Bounds on the spin states of a ligand-bridged ring of four spin-1/2 ions

The cluster has eight orbitals and 12 electrons, with model parameters in eV:
- ions A, B, C and D: orbital d₁ at ε = −2; U = 6
- ligands L, M, P and Q: orbital p at ε = 0; no interaction
Each atom has Σ εᵢnᵢ + U Σ nᵢ↑nᵢ↓. The hopping −t Σσ (c†ᵢσ cⱼσ + h.c.) has t = 0.6 for A(d₁)–L(p), B(d₁)–L(p), B(d₁)–M(p), C(d₁)–M(p), C(d₁)–P(p), D(d₁)–P(p), D(d₁)–Q(p) and A(d₁)–Q(p); t = −0.3 for L(p)–M(p), M(p)–P(p), P(p)–Q(p) and Q(p)–L(p).

E(S) is this finite model's lowest energy with total spin S, measured from −8 eV, the rounded minimum without hopping. Which spin is lowest, and how much of the Hilbert space does a proof need?

Bounds are rounded outwards (lower ones down, upper ones up, after a tiny safety margin that can shift even round values). Unless stated otherwise, differences and percentages come from the printed numbers.

Write n(s) for an atom with n electrons and spin s. The atomic multiplets used below are
- A, B, C and D: 0(0) at 0; 1(1/2) at −2; 2(0) at 2
- L, M, P and Q: 0 for any filling

Sort the states of spin S into classes by the multiplet on each atom, merging classes that differ by a symmetry of the bond pattern. If a state's parts have lengths xₖ, then ⟨H⟩ ≥ Σ fₖxₖ² − 2Σ τₖₗxₖxₗ, where fₖ is class k's atomic energy and τₖₗ, for l < k, is the norm of the hopping between two classes. So this comparison matrix's lowest eigenvalue bounds E(S) from below. The matrix has 43 classes for S = 0, 37 classes for S = 1 and 13 classes for S = 2, of which the table lists the main ones. Hopping within a class lowers f by the amount shown.

class | A L B M C P D Q | f | τ to earlier rows, S = 0 | τ to earlier rows, S = 1 | τ to earlier rows, S = 2 | x² at the bound, S = 0 | true weight
1 | 1(1/2) 2(0) 1(1/2) 2(0) 1(1/2) 2(0) 1(1/2) 2(0) | 0 | – | – | – | 0.797 | 0.810
2 | 2(0) 2(0) 1(1/2) 2(0) 1(1/2) 1(1/2) 1(1/2) 2(0) | 4 | 0.300 within | 0.300 within | 0.300 within | 0.004 | 0.002
3 | 2(0) 2(0) 1(1/2) 2(0) 1(1/2) 2(0) 1(1/2) 1(1/2) | 4 | 1.70 to 1, 0.300 to 2, 0.300 within | 1.70 to 1, 0.300 to 2, 0.300 within | 1.70 to 1, 0.300 to 2, 0.300 within | 0.175 | 0.170
4 | 2(0) 2(0) 1(1/2) 2(0) 1(1/2) 2(0) 0(0) 2(0) | 6 | 0.849 to 2, 0.849 to 3 | 0.849 to 2, 0.849 to 3 | no such state | 0.004 | 0.003
5 | 2(0) 2(0) 1(1/2) 1(1/2) 1(1/2) 2(0) 2(0) 1(1/2) | 8 | 0.849 to 2 | 0.849 to 2 | 0.849 to 2 | 0.0002 | 0.00005
6 | 2(0) 2(0) 1(1/2) 1(1/2) 2(0) 1(1/2) 1(1/2) 2(0) | 8 | 0.849 to 2 | 0.849 to 2 | 0.849 to 2 | 0.0002 | <10⁻⁵
7 | 2(0) 2(0) 1(1/2) 1(1/2) 2(0) 2(0) 1(1/2) 1(1/2) | 8 | 0.849 to 3, 0.600 to 6 | 0.849 to 3, 0.600 to 6 | 0.849 to 3, 0.600 to 6 | 0.003 | 0.002
8 | 2(0) 2(0) 1(1/2) 2(0) 1(1/2) 1(1/2) 2(0) 1(1/2) | 8 | 0.600 to 2, 1.20 to 3, 0.424 to 5 | 0.600 to 2, 1.20 to 3, 0.424 to 5 | 0.600 to 2, 1.20 to 3, 0.424 to 5 | 0.006 | 0.005
9 | 2(0) 2(0) 1(1/2) 2(0) 1(1/2) 2(0) 2(0) 0(0) | 8 | 1.20 to 3, 0.600 to 8 | 1.20 to 3, 0.600 to 8 | no such state | 0.004 | 0.003
10 | 2(0) 2(0) 1(1/2) 2(0) 2(0) 1(1/2) 1(1/2) 1(1/2) | 8 | 0.849 to 3, 0.600 to 7 | 0.849 to 3, 0.600 to 7 | 0.849 to 3, 0.600 to 7 | 0.002 | 0.002
11 | 2(0) 2(0) 2(0) 1(1/2) 1(1/2) 2(0) 1(1/2) 1(1/2) | 8 | 0.849 to 3, 0.424 to 8 | 0.849 to 3, 0.424 to 8 | 0.849 to 3, 0.424 to 8 | 0.003 | 0.002
12 | 2(0) 2(0) 1(1/2) 1(1/2) 2(0) 1(1/2) 2(0) 1(1/2) | 12 | 0.849 to 5, 0.849 to 6, 0.849 to 7, 1.20 to 8, 0.300 within | 0.849 to 5, 0.849 to 6, 0.849 to 7, 1.20 to 8, 0.300 within | 0.849 to 5, 0.849 to 6, 0.849 to 7, 1.20 to 8, 0.300 within | 0.0002 | 0.0001
13 | 2(0) 2(0) 1(1/2) 2(0) 2(0) 1(1/2) 2(0) 0(0) | 12 | 0.849 to 8, 0.849 to 9, 1.04 to 10, 0.424 to 12, 0.300 within | 0.849 to 8, 0.849 to 9, 1.04 to 10, 0.424 to 12, 0.300 within | no such state | 0.0002 | 0.0002
14 | 2(0) 2(0) 2(0) 1(1/2) 1(1/2) 2(0) 2(0) 0(0) | 12 | 1.20 to 7, 0.849 to 9, 1.20 to 11, 0.424 to 12, 0.300 to 13 | 0.849 to 7, 0.849 to 9, 0.849 to 11, 0.424 to 12, 0.300 to 13 | no such state | 0.0002 | 0.0002
the rest | … | … | … | … | … | 0.001 | 0.0005

With their entries unrounded, the whole matrices' lowest eigenvalues are at least −0.7963, −0.7944 and −0.7309. Next, keep all states below a cut in f. Alone they give an upper bound. Keeping their coupling to the rest, whose own block is replaced by floors from its comparison matrix, gives a lower bound. For S = 0 the cuts keep 2, 34, 142 and 316 of 336 states. The last row is a verified diagonalization, and the others took 1.3 s in all.

method | E(0) | E(1) | E(2)
classes by charge alone | ≥ −0.797 | ≥ −0.795 | ≥ −0.731
classes by multiplet | ≥ −0.797 | ≥ −0.795 | ≥ −0.731
cut at 1 eV | [−0.797, 0.001] | [−0.795, 0.001] | [−0.731, 0.001]
cut at 6 eV | [−0.797, −0.663] | [−0.795, −0.663] | [−0.731, −0.663]
cut at 10 eV | [−0.778, −0.766] | [−0.761, −0.752] | [−0.727, −0.724]
cut at 16 eV | [−0.776, −0.775] | [−0.760, −0.759] | [−0.726, −0.725]
all states | [−0.7753, −0.7752] | [−0.7594, −0.7593] | [−0.7260, −0.7259]

For S = 0 the multiplet bound misses the last row's upper end by 0.0211 eV, or 2.7% of |E(0)|, which measures the gain from hopping. Making the true state's couplings between classes all negative accounts for 0.3% of the unrounded slack; that part is interference around loops of classes. The ground state is a singlet, and the triplet is 15.8 to 16.0 meV higher. Given its upper bound, the rows down to the cut at 10 eV already exclude the other spins shown.

With every hopping scaled, the bound by multiplet and a numerical eigenvector give these brackets.

factor | E(0) | E(1) | E(2) | width/|E(0)|
0.25 | [−0.04591, −0.04584] | [−0.04591, −0.04578] | [−0.04568, −0.04567] | 0.15%
0.5 | [−0.1879, −0.1868] | [−0.1879, −0.1858] | [−0.18405, −0.18387] | 0.59%
1.5 | [−1.937, −1.795] | [−1.913, −1.729] | [−1.596, −1.566] | 7.9%
2 | [−3.696, −3.217] | [−3.590, −3.086] | [−2.713, −2.624] | 15%